Temple and Schur bounds for Ni₆ as a triangular prism

All 6 sites are Ni²⁺ (s = 1). H = Σ J Sᵢ·Sⱼ over 9 bonds (model values, cm⁻¹):
J = 20 on 1–2, 1–3, 2–3, 4–5, 4–6, 5–6
J = −8 on 1–4, 2–5, 3–6
Bound E(S), the lowest energy of total spin S, and find the ground state's spin.

Bounds are rounded outwards (lower ones down, upper ones up), and the squared elements w and the terms of Schur's sum are rounded up. Errors and differences come from the printed numbers.

With S(…) summing spins, H is H₀ = 20 S₁·S₃ + 20 S(1,3)·S₂ + 20 S₄·S₆ + 20 S(4,6)·S₅ plus V = −8 S₁·S₄ − 8 S₂·S₅ − 8 S₃·S₆. If S(1,3), S(1,2,3), S(4,6) and S(4,5,6) have spins a, b, c and d, H₀ has Kambe's levels ε = 10 b(b+1) + 10 d(d+1) − 120. Piece by piece,
  −8 S₁·S₄ ≥ −8×1×1 = −8
  −8 S₂·S₅ ≥ −8×1×1 = −8
  −8 S₃·S₆ ≥ −8×1×1 = −8
So V ≥ −8 − 8 − 8 = −24.

By Weyl, a sector's nth level is at least its nth ε − 24; ρ is this bound for n = 2. Its first Kambe state has ⟨H⟩ = η ≥ E, where each bond of V adds J × projection factors × the dot product of the groups it joins. V's squared elements w to other states follow from 6j symbols, and only nonzero ones are listed. Temple gives E ≥ η − Σw/(ρ − η) if η < ρ. The Schur complement gives E ≥ L if L < ρ and Σ w/(ε − 24 − L) ≤ η − L.

S = 0, 15 multiplets: (a, b, c, d) = (1, 0, 1, 0) at ε = −120, (0, 1, 0, 1) at −80, (0, 1, 1, 1) at −80, (0, 1, 2, 1) at −80, …
  η = −120 + 0 + 0 + 0 = −120, and ρ = −104.
  To (0, 1, 0, 1) at −80: w = (−8 − 8)²×4/27 < 37.93
  To (0, 1, 2, 1) at −80: w = (−8 − 8)²×5/27 < 47.41
  To (1, 1, 1, 1) at −80: w = (−8 − 4×8 − 8)²×1/12 = 192
  To (2, 1, 0, 1) at −80: w = (−8 − 8)²×5/27 < 47.41
  To (2, 1, 2, 1) at −80: w = (−8 − 8)²×25/108 < 59.26
  Temple: E ≥ −120 − 384.01/16 ≥ −144.01.
  Schur: L = −133.17 works, as 37.93/29.17 + 47.41/29.17 + 192/29.17 + 47.41/29.17 + 59.26/29.17 ≤ 1.301 + 1.626 + 6.583 + 1.626 + 2.032 = 13.168 ≤ 13.17.

S = 1, 36 multiplets: (a, b, c, d) = (1, 0, 0, 1) at ε = −100, (1, 0, 1, 1) at −100, (1, 0, 2, 1) at −100, (0, 1, 1, 0) at −100, …
  η = −100 + 0 + 0 + 0 = −100. The lowest ε is degenerate, so Weyl's E ≥ −124 stands.

S = 2, 40 multiplets: (a, b, c, d) = (0, 1, 0, 1) at ε = −80, (0, 1, 1, 1) at −80, (0, 1, 2, 1) at −80, (1, 1, 0, 1) at −80, …
  η = −80 + 0 − 8 + 0 = −88. The lowest ε is degenerate, so Weyl's E ≥ −104 stands.

Diagonalization certifies −128.1502 ≤ E(0) ≤ −128.1501. Errors from that upper end, relative to η − E ≈ −120 + 128.1501 = 8.1501, with Schur and Ritz keeping the lowest Kambe states exactly:
  Weyl: ≥ −144 (194%)
  Temple: ≥ −144.01 (195%)
  1 state: ≥ −133.17 (62%), ≤ −120 (100%)
  10 states: ≥ −128.215 (0.80%), ≤ −127.99 (2.0%)
  14 states: ≥ −128.1503 (<0.01%), ≤ −128.1494 (<0.01%)
Second-order perturbation theory, −120 − 37.93/40 − 47.41/40 − 192/40 − 47.41/40 − 59.26/40 ≈ −129.60, is too low by 18% of η − E.

For other spins Weyl gives E(3) ≥ −64 from (0, 1, 1, 2), E(4) ≥ −24 from (1, 2, 1, 2), E(5) ≥ 36 from (1, 2, 2, 3), and no less for the rest. So S = 0 is lowest, by between −124 + 128.1501 = 4.1501 and −100 + 128.1502 = 28.1502 cm⁻¹.